Anticommutation bounds for the XY model in a field on a strip of 4 edge-sharing triangles

With Pauli matrices X, Y, Z on 6 sites, H is the sum of
4XᵢXⱼ + YᵢYⱼ on i–j = 1–2, 1–3, 2–3, 2–4, 3–4, 3–5, 4–5, 4–6, 5–6
−Zᵢ on every site
Bound its lowest eigenvalue E₀.

Bounds, including those on the stars' eigenvalues, are rounded outwards (lower ones down, upper ones up). Percentages come from the printed bounds.

The 24 terms alone give E₀ ≥ −9×4 − 15×1 = −51. If strings P anticommute in pairs, (Σ cP)² = Σ c². Split H into such groups, and add up their minima:
  4X₁X₂ + Y₂Y₃ − Z₂ ≥ −√18
  Y₁Y₂ + 4X₁X₃ − Z₁ ≥ −√18
  Y₁Y₃ + 4X₂X₃ − Z₃ ≥ −√18
  4X₂X₄ + Y₄Y₅ ≥ −√17
  Y₂Y₄ + 4X₄X₅ − Z₄ ≥ −√18
  4X₃X₄ + Y₃Y₅ ≥ −√17
  Y₃Y₄ + 4X₄X₆ ≥ −√17
  4X₃X₅ + Y₅Y₆ − Z₅ ≥ −√18
  Y₄Y₆ + 4X₅X₆ − Z₆ ≥ −√18
So E₀ ≥ −6×√18 − 3×√17 ≥ −37.826.

Halving some terms between two groups does better:
  4X₁X₂ + Y₁Y₃ − 0.5Z₁ ≥ −√17.25
  Y₁Y₂ + 4X₁X₃ − 0.5Z₁ ≥ −√17.25
  4X₂X₃ + Y₃Y₄ − Z₃ ≥ −√18
  Y₂Y₃ + 4X₂X₄ − Z₂ ≥ −√18
  Y₂Y₄ + 4X₃X₄ − 0.5Z₄ ≥ −√17.25
  4X₃X₅ + Y₄Y₅ − 0.5Z₅ ≥ −√17.25
  Y₃Y₅ + 4X₅X₆ − 0.5Z₅ ≥ −√17.25
  4X₄X₅ + Y₄Y₆ − 0.5Z₄ ≥ −√17.25
  4X₄X₆ + Y₅Y₆ − Z₆ ≥ −√18
So E₀ ≥ −6×√17.25 − 3×√18 ≥ −37.648.

Or split H into stars, each with the field on a site and half of each of its bonds. Their lowest eigenvalues are at least −4.243 for {1,6}, −6.187 for {2,5} and −8.146 for {3,4}, so E₀ ≥ −37.152.

From above, take a stabilizer state with X₁X₂ = X₁X₃ = X₂X₄ = X₃X₅ = X₄X₆ = −1. Then X₃X₄ = X₁X₂·X₁X₃·X₂X₄ = −1, X₅X₆ = X₁X₂·X₁X₃·X₂X₄·X₃X₅·X₄X₆ = −1, X₂X₃ = X₁X₂·X₁X₃ = +1 (frustrated) and X₄X₅ = X₁X₂·X₁X₃·X₂X₄·X₃X₅ = +1 (frustrated). The other 15 terms average 0, as each anticommutes with one of these (Y₁Y₂ with X₁X₃, Y₁Y₃ with X₁X₂, Y₂Y₃ with X₁X₂, Y₂Y₄ with X₁X₂, Y₃Y₄ with X₁X₃, Y₃Y₅ with X₁X₃, Y₄Y₅ with X₂X₄, Y₄Y₆ with X₂X₄, …). So E₀ ≤ −7×4 + 2×4 = −20.

Diagonalization certifies −21.07764 ≤ E₀ ≤ −21.07763. Relative to that upper bound, the groups are 79% off, the stars 76% and the stabilizer state 5.1%. A moment bound minimizes ⟨H⟩ requiring only ⟨O†O⟩ ≥ 0, for O in the span of 1 and:
  the 18 single Paulis (30 moments after symmetry): E₀ ≥ −25.582, 21% off
  the 24 terms, knowing only which anticommute (Lovász): E₀ ≥ −37.590, 78% off
  the terms, with their true products (96 moments): E₀ ≥ −22.022, 4.5% off
  + all strings on a site or bond (250 moments, 0.1 s): E₀ ≥ −21.161, 0.40% off
  + products of touching terms (347 moments, 0.4 s): E₀ ≥ −21.07764, <0.001% off
  + products of any two terms (527 moments, 3 s): E₀ ≥ −21.07764, <0.001% off

Uncertified means of each type of term:
term | Lovász | last relaxation | a ground state
XX | −0.958 | −0.531 | −0.532
YY | −0.239 | −0.148 | −0.148
Z | 0.160 | 0.102 | 0.102